What the relaxed density matrices get wrong

Example 1: H₃C···CH₃···C≡CH with C1 1.56 Å from C5 and 3.70 Å from C9 (doublet), in the valence orbitals of 6-31G

The reacting complex H₃C···CH₃···C≡CH, with C1 1.56 Å from C5 and 3.70 Å from C9, in a straight line. Its nuclei are fixed at these points, in Å:
C1 0 −1.401 0
H2 −0.511 −1.054 −0.886
H3 1.023 −1.054 0
H4 −0.511 −1.054 0.886
C5 0 −2.961 0
H6 0.51 −3.321 0.884
H7 −1.02 −3.321 0
H8 0.51 −3.321 −0.884
C9 0 2.299 0
C10 0 3.493 0
H11 0 4.543 0
We keep 23 electrons in 23 localized ROHF/6-31G valence orbitals of the doublet, freeze 8 core electrons and leave out everything beyond the span of the intrinsic atomic orbitals (built on a minimal ANO-RCC basis). Filled in Hartree–Fock: 1 = σ(C1–H2), 2 = σ(C1–H3), 3 = σ(C1–H4), 4 = σ(C1–C5), 5 = σ(C5–H6), 6 = σ(C5–H7), 7 = σ(C5–H8), 8 = σ(C9–C10), 9 = πx(C9–C10), 10 = πz(C9–C10), 11 = σ(C10–H11). Half filled: 12 = sp(C9). Empty: 13 = σ*(C1–H2), 14 = σ*(C1–H3), 15 = σ*(C1–H4), 16 = σ*(C1–C5), 17 = σ*(C5–H6), 18 = σ*(C5–H7), 19 = σ*(C5–H8), 20 = σ*(C9–C10), 21 = πx*(C9–C10), 22 = πz*(C9–C10), 23 = σ*(C10–H11).

H is the Hamiltonian in these orbitals, defined by its integrals rounded to doubles, and E₀ is its lowest doublet energy, in this finite basis and not the continuum. Energies are in millihartree, measured from the Hartree–Fock energy, rounded to −155.30379 hartree. Hartree–Fock means the solution that our iterations reach, which need not be the lowest. Bounds are proved, rounding errors included, and other numbers are only computed. The bounds are rounded outwards, and the windows between them come from the printed numbers. A solve can stop short of its optimum, usually by under 0.1 millihartree, so two solves of the same program can differ slightly.

A lower bound L comes from a semidefinite program that writes H − L as a sum of squares, plus terms that vanish at this electron number and spin. The P, Q and G conditions supply the squares O†O in which O is a sum of terms a_p a_q (P), of terms a†_p a†_q (Q), or of terms a†_p a_q and a constant (G). The T2′ condition supplies (C + u)†(C + u) + (C + v)(C + v)†, whose three-body parts cancel. Here C is a sum of cubic terms a†_p a_q a_r, and u and v are sums of single annihilators. The T1 condition supplies C†C + CC† with C a sum of terms a_p a_q a_r. We take the state with S_z = S, and call cubic terms doublet or quartet as they change S_z by ½ or 3/2. The quartet part of T2′ has no u or v, so it is plain T2. The dual program minimizes the energy over one- and two-electron density matrices that give the vanishing terms a zero mean and no allowed square a negative one. No real state need have these relaxed density matrices. A square's mean is a quadratic form in its coefficients, so each condition says that this form's matrix has no negative eigenvalue. To write it, we normal-order the terms with respect to Hartree–Fock, and count distinct products of spin-orbital operators as orthonormal.

An upper bound comes from a trial state, for which we try two or more choices of orbitals and starting point, suggested by a rough solve with the whole T2′ doublet, and keep the most promising. Apart from the bound, we compute the state's second-order perturbation correction, from a random sample of its terms if there are too many to sum. After the rough solve, each solve starts near the trial state's density matrices or from an earlier solution, so a relaxed value that hardly affects the lower bound can stay too close to the trial state's.

A selected-CI trial state of about 2 million determinants in localized orbitals gives E₀ ≤ −283.8, and second-order perturbation theory would lower its energy by 0.22. In the tables of lower bounds, each row adds its own conditions to P, Q and G. T2′ there means its doublet part. Some rows restrict the index triples pqr of C, but not u and v. Occupied means filled or half filled in Hartree–Fock. Before the bound comes the lowest eigenvalue of the added matrix at the relaxed density matrices of P, Q and G, in thousandths. A negative eigenvalue is a violation, and any above −0.05 is shown as 0.
conditions | T2′ triples | lowest eigenvalue | E₀ ≥ | window
(a) P, Q and G alone | 0 | – | −357.5 | 73.7
(b) T2 quartet | – | −20.6 | −330.6 | 46.8
(c) T2′ with at least two indices occupied | 6480 | −33.4 | −297.8 | 14.0
(d) T2′ in full | 12167 | −42.2 | −285.9 | 2.1

To see how each relaxation gets below the truth, we compare its density matrices with the trial state's, which are themselves only approximate. Write H as its Hartree–Fock energy plus the Fock operator and the repulsion, both normal-ordered with respect to Hartree–Fock. The class (pq|rs) holds the repulsion's terms that move one electron from q to p and another from s to r, and their adjoints, where f is a filled spin orbital and e an empty one. These are their means.
part of H | trial state | (a) | (b) | (c) | (d)
Fock operator | 393.6 | 554.7 | 519.0 | 441.8 | 402.9
(fe|fe), double excitations | −550.2 | −692.0 | −641.5 | −579.2 | −555.6
(fe|ef), exchange between a hole and a particle | 107.8 | 152.9 | 136.4 | 118.8 | 109.3
(ff|ee), attraction between a hole and a particle | −478.2 | −1197.9 | −968.4 | −572.2 | −484.8
(ff|ff), scattering of two holes | 121.6 | 420.3 | 318.1 | 153.0 | 121.6
(ee|ee), scattering of two particles | 123.1 | 426.4 | 322.6 | 153.8 | 123.2
(ff|fe), a hole making a particle–hole pair | −0.6 | −1.9 | −1.6 | −2.6 | −1.0
(ee|fe), a particle making a particle–hole pair | −1.0 | −19.9 | −15.2 | −11.3 | −1.6
total, before rounding | −283.8 | −357.4 | −330.6 | −297.7 | −285.9

The Fock operator charges for moving electrons. These are the changes in occupation from Hartree–Fock, in thousandths, for some of the orbitals.
orbital | trial state | (a) | (b) | (c) | (d)
1 σ(C1–H2) | −22 | −30 | −29 | −25 | −22
4 σ(C1–C5) | −27 | −38 | −38 | −32 | −28
8 σ(C9–C10) | −19 | −25 | −23 | −18 | −19
9 πx(C9–C10) | −87 | −139 | −124 | −97 | −89
12 sp(C9) | 3 | 82 | 65 | 6 | 4
13 σ*(C1–H2) | 22 | 29 | 27 | 24 | 22
16 σ*(C1–C5) | 27 | 37 | 37 | 33 | 28
20 σ*(C9–C10) | 15 | 20 | 19 | 17 | 16
21 πx*(C9–C10) | 87 | 105 | 100 | 96 | 90
23 σ*(C10–H11) | 20 | 29 | 27 | 24 | 21

Next we sort the amplitudes ⟨a†_a↑ a†_b↓ a_j↓ a_i↑⟩ of the double excitations by their size in the trial state. The entries are the sums of their squares, in thousandths.
size (leaving out those under 0.0003) | number | trial state | (a) | (b) | (c) | (d)
over 0.03 | 23 | 145 | 189 | 168 | 154 | 147
0.01 to 0.03 | 87 | 23.0 | 42.3 | 39.8 | 27.7 | 23.6
0.003 to 0.01 | 212 | 6.70 | 60.3 | 24.0 | 9.26 | 7.10
0.001 to 0.003 | 482 | 1.34 | 19.4 | 8.90 | 2.52 | 1.47
0.0003 to 0.001 | 937 | 0.31 | 8.1 | 3.2 | 0.59 | 0.37

Last, in each class, some of the single means that P, Q and G get most wrong. Each is of a†_p↑ a†_r↓ a_s↓ a_q↑, normal-ordered and in thousandths, and comes after its coefficient (pq|rs) in H.

Double excitations:
p,q,r,s | (pq|rs) | trial state | (a) | (b) | (c) | (d)
1,14,3,16: σ(C1–H2), σ*(C1–H3), σ(C1–H4), σ*(C1–C5) | −10 | 5.3 | 31.0 | 17.2 | 7.0 | 5.6
4,13,2,15: σ(C1–C5), σ*(C1–H2), σ(C1–H3), σ*(C1–H4) | −10 | 5.0 | 31.7 | 16.7 | 6.2 | 5.2
5,18,7,16: σ(C5–H6), σ*(C5–H7), σ(C5–H8), σ*(C1–C5) | 10 | −5.3 | −30.9 | −17.3 | −7.0 | −5.6
7,17,4,18: σ(C5–H8), σ*(C5–H6), σ(C1–C5), σ*(C5–H7) | −10 | 5.0 | 32.0 | 16.3 | 6.2 | 5.2
8,23,8,12: σ(C9–C10), σ*(C10–H11), σ(C9–C10), sp(C9) | 11 | −2.6 | −41.7 | −22.5 | −7.8 | −3.0
9,22,9,22: πx(C9–C10), πz*(C9–C10), πx(C9–C10), πz*(C9–C10) | 14 | −12.9 | 10.3 | −0.5 | −11.2 | −12.6
11,22,11,22: σ(C10–H11), πz*(C9–C10), σ(C10–H11), πz*(C9–C10) | 36 | −16.1 | −41.3 | −33.5 | −23.9 | −16.5
12,22,8,22: sp(C9), πz*(C9–C10), σ(C9–C10), πz*(C9–C10) | 17 | −12.5 | −35.0 | −25.2 | −15.3 | −12.7
12,22,11,22: sp(C9), πz*(C9–C10), σ(C10–H11), πz*(C9–C10) | −12 | 11.8 | 31.4 | 24.8 | 15.7 | 12.2

Exchange between a hole and a particle:
p,q,r,s | (pq|rs) | trial state | (a) | (b) | (c) | (d)
9,21,22,10: πx(C9–C10), πx*(C9–C10), πz*(C9–C10), πz(C9–C10) | 113 | 10.2 | 14.0 | 12.2 | 10.7 | 9.8
9,22,22,9: πx(C9–C10), πz*(C9–C10), πz*(C9–C10), πx(C9–C10) | 14 | −3.2 | −5.7 | −5.1 | −3.5 | −3.1
12,22,12,10: sp(C9), πz*(C9–C10), sp(C9), πz(C9–C10) | 30 | 0.0 | −4.4 | −3.7 | −0.1 | −0.1
12,20,21,9: sp(C9), σ*(C9–C10), πx*(C9–C10), πx(C9–C10) | −43 | −4.9 | −7.7 | −7.5 | −5.4 | −5.0

Attraction between a hole and a particle:
p,q,r,s | (pq|rs) | trial state | (a) | (b) | (c) | (d)
12,12,12,12: sp(C9), sp(C9), sp(C9), sp(C9) | 664 | −19.8 | −29.5 | −29.4 | −25.9 | −20.4
12,12,22,22: sp(C9), sp(C9), πz*(C9–C10), πz*(C9–C10) | 458 | −1.2 | −13.2 | −11.0 | −2.0 | −1.3
14,14,9,9: σ*(C1–H3), σ*(C1–H3), πx(C9–C10), πx(C9–C10) | 127 | −0.5 | −10.2 | −3.3 | −0.9 | −0.5
22,22,10,10: πz*(C9–C10), πz*(C9–C10), πz(C9–C10), πz(C9–C10) | 487 | −34.1 | −45.5 | −43.2 | −37.4 | −35.2

Scattering of two holes:
p,q,r,s | (pq|rs) | trial state | (a) | (b) | (c) | (d)
2,2,9,9: σ(C1–H3), σ(C1–H3), πx(C9–C10), πx(C9–C10) | 128 | 0.5 | 10.5 | 4.1 | 0.8 | 0.6
12,12,10,10: sp(C9), sp(C9), πz(C9–C10), πz(C9–C10) | 422 | 10.7 | 20.6 | 15.9 | 12.8 | 10.8

Scattering of two particles:
p,q,r,s | (pq|rs) | trial state | (a) | (b) | (c) | (d)
13,13,12,12: σ*(C1–H2), σ*(C1–H2), sp(C9), sp(C9) | 165 | 0.3 | 9.1 | 10.5 | 0.8 | 0.3
22,22,21,21: πz*(C9–C10), πz*(C9–C10), πx*(C9–C10), πx*(C9–C10) | 475 | 10.8 | 22.1 | 16.0 | 9.8 | 11.0

A hole making a particle–hole pair:
p,q,r,s | (pq|rs) | trial state | (a) | (b) | (c) | (d)
6,14,9,9: σ(C5–H7), σ*(C1–H3), πx(C9–C10), πx(C9–C10) | −2 | 0.0 | 3.4 | 0.2 | 0.1 | 0.0
11,21,8,9: σ(C10–H11), πx*(C9–C10), σ(C9–C10), πx(C9–C10) | −29 | 0.0 | 5.9 | 3.2 | 0.7 | 0.0
12,21,8,9: sp(C9), πx*(C9–C10), σ(C9–C10), πx(C9–C10) | 38 | −0.9 | −10.9 | −6.0 | −1.9 | −0.9
12,20,10,10: sp(C9), σ*(C9–C10), πz(C9–C10), πz(C9–C10) | 27 | 0.5 | −3.5 | −2.0 | 0.2 | 0.5

A particle making a particle–hole pair:
p,q,r,s | (pq|rs) | trial state | (a) | (b) | (c) | (d)
10,22,12,12: πz(C9–C10), πz*(C9–C10), sp(C9), sp(C9) | 128 | 0.4 | −12.0 | −9.2 | −0.9 | 0.2
12,22,12,22: sp(C9), πz*(C9–C10), sp(C9), πz*(C9–C10) | 46 | 0.1 | −14.3 | −8.5 | −0.1 | 0.0

With P, Q and G alone, 20 of the 27 errors here that have a nonzero coefficient lower the energy. Over whole classes, that relaxation's errors are 161.1 in the Fock operator, −141.8 in the double excitations, 45.1 in the exchange, −719.7 + 298.7 + 303.3 = −117.7 in the attraction and scattering together, and −1.3 − 18.9 = −20.2 in the last two classes.

Example 2: the propargyl radical with its C2–C1–H4 angle at 180°, in 3-21G

The definitions and methods carry over from above, with every symbol now referring to this example.

The propargyl radical (C₃H₃, SMILES C#C[CH2], with its heavy atoms numbered from the left), with its C2–C1–H4 angle set to 180°. Its nuclei are fixed at these points, in Å:
C1 1.017 −0.857 0
C2 0.085 −0.071 0
C3 −0.949 0.8 0
H4 1.819 −1.533 0
H5 −0.772 1.86 0
H6 −1.964 0.446 0
We keep 15 electrons in 30 localized ROHF/3-21G orbitals of the doublet, and freeze 6 core electrons. Filled in Hartree–Fock: 1 = σ(C1–C2), 2 = πz(C1–C2), 3 = π(C1–C2), 4 = σ(C1–H4), 5 = σ(C2–C3), 6 = σ(C3–H5), 7 = σ(C3–H6). Half filled: 8 = pz(C1) − pz(C3). Empty: 9 = σ*(C1–C2), 10 = πz*(C1–C2), 11 = π*(C1–C2), 12 = σ*(C1–H4), 13 = σ*(C2–C3), 14 = σ*(C3–H5), 15 = σ*(C3–H6). Outer (empty, and beyond the valence shells): 16–19 = s, px, py, pz on C1; 20–23 = s, px, py, pz on C2; 24–27 = s, px, py, pz on C3; 28 = s on H4; 29 = s on H5; 30 = s on H6.

Energies are in millihartree, measured from the Hartree–Fock energy, rounded to −114.59567 hartree.

We take the state with S_z = S, and use the terms of T2′ that change S_z by ½.

A selected-CI trial state of about 2 million determinants in localized orbitals gives E₀ ≤ −290.9, and second-order perturbation theory would lower its energy by 2.2. Occupied means filled or half filled in Hartree–Fock, and outer orbitals are the empty ones beyond the valence shells.
conditions | T2′ triples | lowest eigenvalue | E₀ ≥ | window
(a) P, Q and G alone | 0 | – | −375.6 | 84.7
(b) T2′ with q and r occupied | 1920 | −31.0 | −346.3 | 55.4
(c) T2′ with at least one index occupied | 16352 | −40.9 | −299.1 | 8.2
(d) T2′ in full | 27000 | −44.7 | −295.9 | 5.0

part of H | trial state | (a) | (b) | (c) | (d)
Fock operator | 350.6 | 496.0 | 489.5 | 384.4 | 371.6
(fe|fe), double excitations | −546.2 | −714.9 | −645.1 | −567.0 | −559.9
(fe|ef), exchange between a hole and a particle | 113.3 | 168.0 | 157.7 | 121.2 | 117.3
(ff|ee), attraction between a hole and a particle | −386.3 | −977.1 | −841.1 | −452.7 | −413.6
(ff|ff), scattering of two holes | 95.3 | 341.6 | 275.0 | 118.1 | 102.6
(ee|ee), scattering of two particles | 105.6 | 355.6 | 291.9 | 126.3 | 113.0
(ff|fe), a hole making a particle–hole pair | 2.1 | −6.7 | −10.4 | −0.5 | 0.7
(ee|fe), a particle making a particle–hole pair | −25.4 | −38.2 | −63.6 | −28.6 | −27.6
total, before rounding | −291.0 | −375.6 | −346.2 | −298.9 | −295.8

These are the changes in occupation from Hartree–Fock, in thousandths, for some of the orbitals.
orbital | trial state | (a) | (b) | (c) | (d)
1 σ(C1–C2) | −23 | −31 | −24 | −25 | −24
2 πz(C1–C2) | −93 | −123 | −118 | −102 | −98
3 π(C1–C2) | −80 | −123 | −139 | −90 | −85
4 σ(C1–H4) | −27 | −37 | −32 | −30 | −29
5 σ(C2–C3) | −26 | −36 | −29 | −28 | −28
6 σ(C3–H5) | −29 | −41 | −35 | −31 | −31
8 pz(C1) − pz(C3) | 2 | 8 | −28 | 2 | 3
9 σ*(C1–C2) | 19 | 26 | 27 | 20 | 20
10 πz*(C1–C2) | 77 | 95 | 103 | 84 | 81
11 π*(C1–C2) | 72 | 96 | 104 | 80 | 76
12 σ*(C1–H4) | 21 | 32 | 32 | 23 | 22
13 σ*(C2–C3) | 22 | 33 | 35 | 24 | 23
14 σ*(C3–H5) | 22 | 33 | 33 | 24 | 23
16 outer s(C1) | 3.1 | 4.9 | 5.0 | 3.5 | 3.4
17 outer px(C1) | 2.7 | 4.1 | 4.0 | 3.1 | 3.0
28 outer s(H4) | 2.7 | 4.2 | 3.9 | 3.0 | 2.9

Next we sort the amplitudes ⟨a†_a↑ a†_b↓ a_j↓ a_i↑⟩ of the double excitations by their size in the trial state.
size (leaving out those under 0.0003) | number | trial state | (a) | (b) | (c) | (d)
over 0.03 | 20 | 82.1 | 112 | 97.4 | 86.1 | 84.0
0.01 to 0.03 | 88 | 23.1 | 52.6 | 38.1 | 25.1 | 24.4
0.003 to 0.01 | 673 | 18.9 | 64.6 | 37.7 | 21.5 | 20.7
0.001 to 0.003 | 1519 | 4.84 | 23.9 | 10.9 | 5.84 | 5.61
0.0003 to 0.001 | 3184 | 1.13 | 12.2 | 3.14 | 1.49 | 1.42

Last, in each class, some of the single means that P, Q and G get most wrong.

Double excitations:
p,q,r,s | (pq|rs) | trial state | (a) | (b) | (c) | (d)
1,12,1,13: σ(C1–C2), σ*(C1–H4), σ(C1–C2), σ*(C2–C3) | 6 | −2.3 | −24.9 | −7.1 | −2.7 | −2.6
1,10,5,10: σ(C1–C2), πz*(C1–C2), σ(C2–C3), πz*(C1–C2) | 12 | −5.8 | −27.6 | −14.6 | −6.3 | −6.2
2,9,4,8: πz(C1–C2), σ*(C1–C2), σ(C1–H4), [pz(C1) − pz(C3)] | 5 | −5.6 | −25.1 | −10.4 | −6.3 | −6.0
4,10,1,8: σ(C1–H4), πz*(C1–C2), σ(C1–C2), [pz(C1) − pz(C3)] | 12 | −7.0 | −32.2 | −21.7 | −7.8 | −7.7
4,11,4,11: σ(C1–H4), π*(C1–C2), σ(C1–H4), π*(C1–C2) | 34 | −15.0 | −36.2 | −34.1 | −16.2 | −15.7
5,15,5,14: σ(C2–C3), σ*(C3–H6), σ(C2–C3), σ*(C3–H5) | −14 | 4.8 | 24.1 | 12.8 | 5.5 | 5.3
6,14,6,14: σ(C3–H5), σ*(C3–H5), σ(C3–H5), σ*(C3–H5) | 157 | −79.0 | −98.2 | −90.3 | −80.2 | −79.6
7,10,6,8: σ(C3–H6), πz*(C1–C2), σ(C3–H5), [pz(C1) − pz(C3)] | −8 | 4.9 | 27.3 | 15.0 | 5.6 | 5.4
8,10,7,11: [pz(C1) − pz(C3)], πz*(C1–C2), σ(C3–H6), π*(C1–C2) | 13 | −7.7 | −28.3 | −12.6 | −9.0 | −8.7

Exchange between a hole and a particle:
p,q,r,s | (pq|rs) | trial state | (a) | (b) | (c) | (d)
7,11,8,2: σ(C3–H6), π*(C1–C2), [pz(C1) − pz(C3)], πz(C1–C2) | 11 | 1.5 | 5.7 | 3.3 | 1.5 | 1.5
8,11,8,3: [pz(C1) − pz(C3)], π*(C1–C2), [pz(C1) − pz(C3)], π(C1–C2) | 3 | −0.2 | −5.8 | −1.6 | −0.2 | −0.2
8,10,11,7: [pz(C1) − pz(C3)], πz*(C1–C2), π*(C1–C2), σ(C3–H6) | 13 | 2.4 | 7.4 | 6.5 | 2.8 | 2.7

Attraction between a hole and a particle:
p,q,r,s | (pq|rs) | trial state | (a) | (b) | (c) | (d)
8,8,8,8: [pz(C1) − pz(C3)], [pz(C1) − pz(C3)], [pz(C1) − pz(C3)], [pz(C1) − pz(C3)] | 449 | −21.6 | −35.4 | −40.4 | −24.6 | −23.3
10,10,3,3: πz*(C1–C2), πz*(C1–C2), π(C1–C2), π(C1–C2) | 432 | −8.1 | −20.3 | −20.4 | −9.7 | −8.2
11,11,3,3: π*(C1–C2), π*(C1–C2), π(C1–C2), π(C1–C2) | 484 | −23.5 | −37.3 | −45.9 | −27.0 | −25.3

Scattering of two holes:
p,q,r,s | (pq|rs) | trial state | (a) | (b) | (c) | (d)
2,2,7,7: πz(C1–C2), πz(C1–C2), σ(C3–H6), σ(C3–H6) | 249 | 0.7 | 11.0 | 8.6 | 1.3 | 1.0
7,7,3,3: σ(C3–H6), σ(C3–H6), π(C1–C2), π(C1–C2) | 222 | 0.7 | 11.5 | 8.1 | 1.6 | 1.0
8,8,2,2: [pz(C1) − pz(C3)], [pz(C1) − pz(C3)], πz(C1–C2), πz(C1–C2) | 317 | 18.2 | 30.1 | 28.6 | 21.0 | 19.3
8,8,3,3: [pz(C1) − pz(C3)], [pz(C1) − pz(C3)], π(C1–C2), π(C1–C2) | 282 | 4.7 | 21.7 | 34.0 | 7.8 | 5.6

Scattering of two particles:
p,q,r,s | (pq|rs) | trial state | (a) | (b) | (c) | (d)
10,10,8,8: πz*(C1–C2), πz*(C1–C2), [pz(C1) − pz(C3)], [pz(C1) − pz(C3)] | 335 | 17.5 | 33.0 | 28.9 | 19.3 | 18.6
11,11,8,8: π*(C1–C2), π*(C1–C2), [pz(C1) − pz(C3)], [pz(C1) − pz(C3)] | 301 | 5.1 | 18.8 | 16.8 | 6.9 | 6.2
11,11,11,11: π*(C1–C2), π*(C1–C2), π*(C1–C2), π*(C1–C2) | 521 | 19.5 | 29.3 | 28.9 | 21.4 | 20.4

A hole making a particle–hole pair:
p,q,r,s | (pq|rs) | trial state | (a) | (b) | (c) | (d)
4,10,1,2: σ(C1–H4), πz*(C1–C2), σ(C1–C2), πz(C1–C2) | 23 | −1.0 | −7.6 | −4.7 | −1.3 | −1.2
4,11,1,3: σ(C1–H4), π*(C1–C2), σ(C1–C2), π(C1–C2) | 27 | −0.2 | −5.3 | −5.9 | −0.3 | −0.2
8,8,2,8: [pz(C1) − pz(C3)], [pz(C1) − pz(C3)], πz(C1–C2), [pz(C1) − pz(C3)] | −67 | 7.3 | 14.7 | 22.8 | 8.4 | 7.9
8,10,2,2: [pz(C1) − pz(C3)], πz*(C1–C2), πz(C1–C2), πz(C1–C2) | 38 | −12.7 | −18.5 | −16.9 | −13.9 | −13.4

A particle making a particle–hole pair:
p,q,r,s | (pq|rs) | trial state | (a) | (b) | (c) | (d)
2,10,8,8: πz(C1–C2), πz*(C1–C2), [pz(C1) − pz(C3)], [pz(C1) − pz(C3)] | −5 | 3.1 | −1.2 | 0.7 | 2.8 | 2.8
5,13,8,10: σ(C2–C3), σ*(C2–C3), [pz(C1) − pz(C3)], πz*(C1–C2) | 46 | −3.7 | −8.2 | −5.9 | −4.1 | −3.9
8,10,8,8: [pz(C1) − pz(C3)], πz*(C1–C2), [pz(C1) − pz(C3)], [pz(C1) − pz(C3)] | −70 | 11.3 | 16.6 | 14.7 | 12.4 | 11.9

With P, Q and G alone, 19 of the 29 errors here that have a nonzero coefficient lower the energy. Over whole classes, that relaxation's errors are 145.4 in the Fock operator, −168.7 in the double excitations, 54.7 in the exchange, −590.8 + 246.3 + 250.0 = −94.5 in the attraction and scattering together, and −8.8 − 12.8 = −21.6 in the last two classes.

Example 3: the radical C₂H₂FO₂ (SMILES [CH]=COOF) with its C2–O3 bond stretched to 2.50 Å, in the valence orbitals of 6-31G

The definitions and methods carry over from above, with every symbol now referring to this example.

The radical C₂H₂FO₂ (SMILES [CH]=COOF, with its heavy atoms numbered from the left), with its C2–O3 bond stretched from 1.42 to 2.50 Å. Its nuclei are fixed at these points, in Å:
C1 0.07 −1.244 −2.221
C2 −0.265 −0.042 −1.917
O3 −0.053 1.139 0.277
O4 0.593 0.498 1.231
F −0.324 −0.435 1.913
H6 0.493 −2.15 −1.867
H7 −0.732 0.672 −2.583
We keep 29 electrons in 22 localized ROHF/6-31G valence orbitals of the doublet, freeze 10 core electrons and leave out everything beyond the span of the intrinsic atomic orbitals (built on a minimal ANO-RCC basis). Filled in Hartree–Fock: 1 = σ(C1–C2), 2 = π(C1–C2), 3 = π′(C1–C2), 4 = σ(C1–H6), 5 = σ(C2–H7), 6 = s(O3), 7 = p(O3), 8 = σ(O3–O4), 9 = s(O4), 10 = p(O4), 11 = σ(O4–F), 12 = s(F), 13 = p(F), 14 = p′(F). Half filled: 15 = p′(O3). Empty: 16 = σ*(C1–C2), 17 = π*(C1–C2), 18 = π*′(C1–C2), 19 = σ*(C1–H6), 20 = σ*(C2–H7), 21 = σ*(O3–O4), 22 = σ*(O4–F).

Energies are in millihartree, measured from the Hartree–Fock energy, rounded to −325.55195 hartree.

The T1 condition supplies C†C + CC† with C a sum of terms a_p a_q a_r. We take the state with S_z = S, and call cubic terms doublet or quartet as they change S_z by ½ or 3/2. The quartet part of T2′ has no u or v, so it is plain T2.

A selected-CI trial state of about 2 million determinants in natural orbitals gives E₀ ≤ −324.0, and second-order perturbation theory would lower its energy by 0.29. In the tables of lower bounds, each row adds its own conditions to P, Q and G. T2′ there means its doublet part. Occupied means filled or half filled in Hartree–Fock.
conditions | T2′ triples | lowest eigenvalue | E₀ ≥ | window
(a) P, Q and G alone | 0 | – | −383.1 | 59.1
(b) T2 quartet | – | −19.5 | −365.8 | 41.8
(c) T2′ with at least two indices occupied | 8100 | −38.5 | −343.6 | 19.6
(d) T2′ in full | 10648 | −48.7 | −327.9 | 3.9

part of H | trial state | (a) | (b) | (c) | (d)
Fock operator | 526.2 | 688.7 | 670.6 | 606.6 | 548.3
(fe|fe), double excitations | −600.9 | −706.8 | −675.1 | −633.9 | −608.5
(fe|ef), exchange between a hole and a particle | 178.5 | 228.1 | 213.6 | 199.7 | 182.2
(ff|ee), attraction between a hole and a particle | −748.1 | −1293.4 | −1194.9 | −910.3 | −779.0
(ff|ff), scattering of two holes | 197.8 | 410.3 | 365.9 | 251.3 | 204.3
(ee|ee), scattering of two particles | 201.2 | 401.3 | 358.2 | 246.0 | 207.5
(ff|fe), a hole making a particle–hole pair | −44.8 | −57.1 | −55.1 | −53.2 | −47.8
(ee|fe), a particle making a particle–hole pair | −34.0 | −54.1 | −48.8 | −49.7 | −35.7
total, before rounding | −324.1 | −383.0 | −365.6 | −343.6 | −328.8
A total can fall slightly below its proved lower bound, as the relaxed density matrices aren't fully converged.

These are the changes in occupation from Hartree–Fock, in thousandths.
orbital | trial state | (a) | (b) | (c) | (d)
1 σ(C1–C2) | −19 | −26 | −25 | −19 | −20
2 π(C1–C2) | −123 | −161 | −154 | −145 | −128
3 π′(C1–C2) | −90 | −123 | −119 | −114 | −95
4 σ(C1–H6) | −23 | −33 | −32 | −27 | −24
5 σ(C2–H7) | −27 | −37 | −36 | −31 | −28
6 s(O3) | −9 | −12 | −12 | −10 | −9
7 p(O3) | −68 | −109 | −103 | −86 | −73
8 σ(O3–O4) | −49 | −57 | −56 | −53 | −51
9 s(O4) | −16 | −22 | −21 | −19 | −17
10 p(O4) | −82 | −101 | −100 | −92 | −86
11 σ(O4–F) | −101 | −104 | −104 | −104 | −102
12 s(F) | −6.5 | −6.6 | −6.6 | −6.7 | −6.5
13 p(F) | −3.3 | −6.9 | −6.8 | −4.7 | −3.7
14 p′(F) | −13 | −21 | −21 | −18 | −15
15 p′(O3) | 91 | 149 | 135 | 107 | 97
16 σ*(C1–C2) | 19 | 25 | 24 | 23 | 20
17 π*(C1–C2) | 125 | 153 | 153 | 147 | 129
18 π*′(C1–C2) | 92 | 110 | 113 | 108 | 97
19 σ*(C1–H6) | 23 | 34 | 31 | 28 | 24
20 σ*(C2–H7) | 26 | 38 | 34 | 32 | 27
21 σ*(O3–O4) | 69 | 84 | 85 | 80 | 73
22 σ*(O4–F) | 185 | 227 | 222 | 205 | 192

Next we sort the amplitudes ⟨a†_a↑ a†_b↓ a_j↓ a_i↑⟩ of the double excitations by their size in the trial state.
size (leaving out those under 0.0003) | number | trial state | (a) | (b) | (c) | (d)
over 0.03 | 32 | 182 | 215 | 206 | 192 | 185
0.01 to 0.03 | 102 | 31.4 | 63.8 | 52.5 | 40.1 | 32.7
0.003 to 0.01 | 252 | 7.68 | 30.0 | 20.1 | 11.3 | 8.18
0.001 to 0.003 | 380 | 1.24 | 13.8 | 6.87 | 2.35 | 1.44
0.0003 to 0.001 | 772 | 0.26 | 7.2 | 2.6 | 0.67 | 0.33

Last, in each class, some of the single means that P, Q and G get most wrong.

Double excitations:
p,q,r,s | (pq|rs) | trial state | (a) | (b) | (c) | (d)
4,18,4,18: σ(C1–H6), π*′(C1–C2), σ(C1–H6), π*′(C1–C2) | 33 | −15.0 | −37.5 | −30.8 | −24.1 | −15.6
5,18,5,18: σ(C2–H7), π*′(C1–C2), σ(C2–H7), π*′(C1–C2) | 34 | −15.3 | −37.5 | −31.1 | −24.5 | −16.0
7,18,2,15: p(O3), π*′(C1–C2), π(C1–C2), p′(O3) | −1 | 2.0 | 43.0 | 16.3 | 3.5 | 2.7
7,21,7,21: p(O3), σ*(O3–O4), p(O3), σ*(O3–O4) | 30 | −20.0 | −44.5 | −39.5 | −30.0 | −21.4
8,17,2,15: σ(O3–O4), π*(C1–C2), π(C1–C2), p′(O3) | 1 | −2.3 | −29.2 | −11.0 | −5.8 | −3.0
15,17,2,15: p′(O3), π*(C1–C2), π(C1–C2), p′(O3) | 7 | −21.9 | −56.7 | −44.6 | −31.2 | −25.3

Exchange between a hole and a particle:
p,q,r,s | (pq|rs) | trial state | (a) | (b) | (c) | (d)
7,22,22,7: p(O3), σ*(O4–F), σ*(O4–F), p(O3) | 33 | 24.4 | 36.0 | 34.0 | 28.4 | 26.5
15,17,22,7: p′(O3), π*(C1–C2), σ*(O4–F), p(O3) | −6 | −3.9 | −13.5 | −11.1 | −6.2 | −4.6

Attraction between a hole and a particle:
p,q,r,s | (pq|rs) | trial state | (a) | (b) | (c) | (d)
3,3,15,15: π′(C1–C2), π′(C1–C2), p′(O3), p′(O3) | 180 | −4.4 | −21.2 | −19.7 | −5.5 | −4.6
7,7,15,15: p(O3), p(O3), p′(O3), p′(O3) | 695 | −17.3 | −35.7 | −34.3 | −23.7 | −19.8
17,17,2,2: π*(C1–C2), π*(C1–C2), π(C1–C2), π(C1–C2) | 471 | −44.1 | −60.2 | −60.7 | −51.0 | −45.9
22,22,10,10: σ*(O4–F), σ*(O4–F), p(O4), p(O4) | 570 | −20.8 | −40.4 | −34.4 | −26.4 | −22.5

Scattering of two holes:
p,q,r,s | (pq|rs) | trial state | (a) | (b) | (c) | (d)
3,3,10,10: π′(C1–C2), π′(C1–C2), p(O4), p(O4) | 149 | 3.7 | 13.8 | 8.4 | 5.4 | 4.1
7,7,2,2: p(O3), p(O3), π(C1–C2), π(C1–C2) | 202 | 1.9 | 10.3 | 7.9 | 3.2 | 2.3
15,15,2,2: p′(O3), p′(O3), π(C1–C2), π(C1–C2) | 213 | 2.0 | 12.3 | 12.9 | 5.3 | 2.6

Scattering of two particles:
p,q,r,s | (pq|rs) | trial state | (a) | (b) | (c) | (d)
17,17,15,15: π*(C1–C2), π*(C1–C2), p′(O3), p′(O3) | 199 | 7.3 | 39.1 | 35.5 | 12.4 | 8.6
18,18,15,15: π*′(C1–C2), π*′(C1–C2), p′(O3), p′(O3) | 186 | 4.5 | 28.0 | 29.4 | 7.8 | 5.3
22,22,15,15: σ*(O4–F), σ*(O4–F), p′(O3), p′(O3) | 347 | 26.2 | 48.6 | 57.3 | 36.6 | 29.1

A hole making a particle–hole pair:
p,q,r,s | (pq|rs) | trial state | (a) | (b) | (c) | (d)
2,15,15,2: π(C1–C2), p′(O3), p′(O3), π(C1–C2) | 13 | 1.4 | 7.4 | 7.6 | 6.9 | 2.1
7,18,2,10: p(O3), π*′(C1–C2), π(C1–C2), p(O4) | 0 | −0.4 | −7.9 | −2.9 | −0.7 | −0.5
8,17,2,10: σ(O3–O4), π*(C1–C2), π(C1–C2), p(O4) | 0 | 0.6 | 8.7 | 3.4 | 1.5 | 0.7
15,17,2,2: p′(O3), π*(C1–C2), π(C1–C2), π(C1–C2) | 8 | 0.9 | −4.9 | −2.0 | 0.1 | 0.7

A particle making a particle–hole pair:
p,q,r,s | (pq|rs) | trial state | (a) | (b) | (c) | (d)
15,17,15,15: p′(O3), π*(C1–C2), p′(O3), p′(O3) | −42 | 3.0 | 17.5 | 15.4 | 5.8 | 3.9
22,22,15,10: σ*(O4–F), σ*(O4–F), p′(O3), p(O4) | −84 | 22.9 | 37.5 | 29.0 | 26.7 | 23.5

With P, Q and G alone, 13 of the 22 errors here that have a nonzero coefficient lower the energy. Over whole classes, that relaxation's errors are 162.5 in the Fock operator, −105.9 in the double excitations, 49.6 in the exchange, −545.3 + 212.5 + 200.1 = −132.7 in the attraction and scattering together, and −12.3 − 20.1 = −32.4 in the last two classes.